A one-dimensional cluster A₂BC with contact forces

The real line holds two bosons A of mass 5, one particle B of mass 4 and one particle C of mass 5. H = Σpᵢ²/2mᵢ + Σgᵢⱼδ(xᵢ − xⱼ) over six pairs (ħ = 1), where g(AA) = 0, g(AB) = −1, g(AC) = −1 and g(BC) = 1. Is A₂BC stable, and where is the bottom E of its spectrum?

Decimal bounds, including those on the margin of stability, are rounded outwards (lower ones down, upper ones up). Percentages come from the printed bounds.

A pair of reduced mass μ has the cusp exp(−κ|x|), with κ = −μg: κ(AA) = 0 × 5/2 = 0, κ(AB) = 1 × 20/9 = 20/9, κ(AC) = 1 × 5/2 = 5/2 and κ(BC) = −1 × 20/9 = −20/9. So AB is bound at −½ × 20/9 × 1 = −10/9 and AC is bound at −½ × 5/2 × 1 = −5/4.

Hall–Post: the internal kinetic energy is the sum of the pairs' relative ones with weights (mᵢ + mⱼ)/19, and each weight divides that pair's energy. Dropping the BC repulsion leaves E ≥ −2 × (10/9)/(9/19) − 2 × (5/4)/(10/19) = −3059/324 ≥ −9.4414.

Barta: E is at least the least Hψ/ψ of any positive ψ. The product ψ of the six cusps cancels every δ, and decays in each gap at the rate a = Σκ of the pairs spanning it. With vᵢ = −∂ᵢ ln ψ/mᵢ, the six orderings up to reflection have
ordering | a | v | Hψ/ψ = −Σ½mv² | probability
AABC | 85/18, 85/9, 25/9 | −17/18, −17/18, 5/3, 5/9 | −1445/648 − 1445/648 − 50/9 − 125/162 = −1165/108 | 1/21
AACB | 85/18, 85/9, 20/9 | −17/18, −17/18, 13/9, 5/9 | −1445/648 − 1445/648 − 845/162 − 50/81 = −3335/324 | 5/84
ABAC | 85/18, 5/2, 25/9 | −17/18, 5/9, −1/18, 5/9 | −1445/648 − 50/81 − 5/648 − 125/162 = −1175/324 | 34/189
ABCA | 85/18, 5/2, 85/18 | −17/18, 5/9, −4/9, 17/18 | −1445/648 − 50/81 − 40/81 − 1445/648 = −1805/324 | 20/189
ACAB | 85/18, 5/2, 20/9 | −17/18, 4/9, 1/18, 5/9 | −1445/648 − 40/81 − 5/648 − 50/81 = −1085/324 | 85/378
BAAC | 20/9, 5/2, 25/9 | −5/9, −1/18, −1/18, 5/9 | −50/81 − 5/648 − 5/648 − 125/162 = −455/324 | 289/756
The least value, in AABC, proves E ≥ −1165/108 ≥ −10.7871. The probabilities go as 1/Πa, and averaging gives E ≤ −12445/3402 ≤ −3.6581.

The v need not be a gradient. Squaring ∂ᵢ + mᵢvᵢ proves E ≥ −max Σ½mv² whenever the separation speeds of two neighbours, before and after their exchange, add up to at least −2g: 0 for AA, 2 for AB, 2 for AC and −2 for BC. The optimum rounds to this, with v reversed and negated in mirror images.
ordering | v | Σ½mv²
AABC | −0.56, −0.56, 1.23, 0.14 | 4.6428
AACB | −0.59, −0.59, 1.06, 0.15 | 4.5945
ABAC | −1.02, −0.03, 0.18, 0.88 | 4.6198
ABCA | −0.83, 0.54, −0.46, 0.84 | 4.59845
ACAB | −1.02, −0.04, 0.31, 0.94 | 4.61245
BAAC | −1.07, −0.06, −0.06, 0.96 | 4.6118
In BAAC, for instance, BA has 1.01 + 0.99 = 2 with ABAC, AA has 2 × 0 = 0 and AC has 1.02 + 0.98 = 2 with BACA. Hence E ≥ −4.6428.

For an upper bound, let the rate in a gap depend freely on the two groups that it separates: a = 4.6 for A–ABC, 3.2 for B–A₂C, 3.7 for C–A₂B, 8.3 for A₂–BC and 3.8 for AB–AC.
ordering | probability | v | Σ½mv² | contacts Σga
AABC | 0.0850 | −0.92, −0.74, 1.15, 0.74 | 7.499 | −8.3 + 3.7 = −4.6
AACB | 0.0983 | −0.92, −0.74, 1.02, 0.8 | 7.366 | −8.3 + 3.2 = −5.1
ABAC | 0.1857 | −0.92, 0.2, 0.02, 0.74 | 3.566 | −4.6 − 3.8 − 3.7 = −12.1
ABCA | 0.1494 | −0.92, 0.2, −0.16, 0.92 | 4.376 | −4.6 + 3.8 − 4.6 = −5.4
ACAB | 0.2147 | −0.92, 0.16, 0.12, 0.8 | 3.496 | −4.6 − 3.8 − 3.2 = −11.6
BAAC | 0.2669 | −0.8, −0.12, 0.02, 0.74 | 2.686 | −3.2 − 3.7 = −6.9
The unrounded entries give E ≤ −4.1332, and sums of 3, 8 and 24 such functions, with identical particles told apart and then symmetrized, give −4.1957, −4.2501 and −4.2741 (1.4 s).

Against E ≤ −4.2741, relative gaps are 121% for Hall–Post, 152% for Barta and 7.9% for the unrounded v, whose bound is −4.6128 (20 ms). Dropping the BC repulsion lowers that to −5.877. Uncertified, the optimum's multipliers (and the trial state) give probability 0.190 (0.231) to BAAC, 0.179 (0.218) to ACAB and 0.158 (0.190) to ABAC, the trial state's three likeliest orderings, while ⟨δ⟩ is 1.75 (1.84) for AA, 2.32 (2.27) for AB, 2.56 (2.53) for AC and 0.52 (1.05) for BC.

The same bound on the fragments gives thresholds of at least −2.6795 for B + A₂C, at least −2.4267 for C + A₂B, −85/36 for AB + AC, at least −2.0600 for A + ABC and 0 for A₂ + BC. So A₂BC is stable, by at least 1.5946, or about 37% of |E|.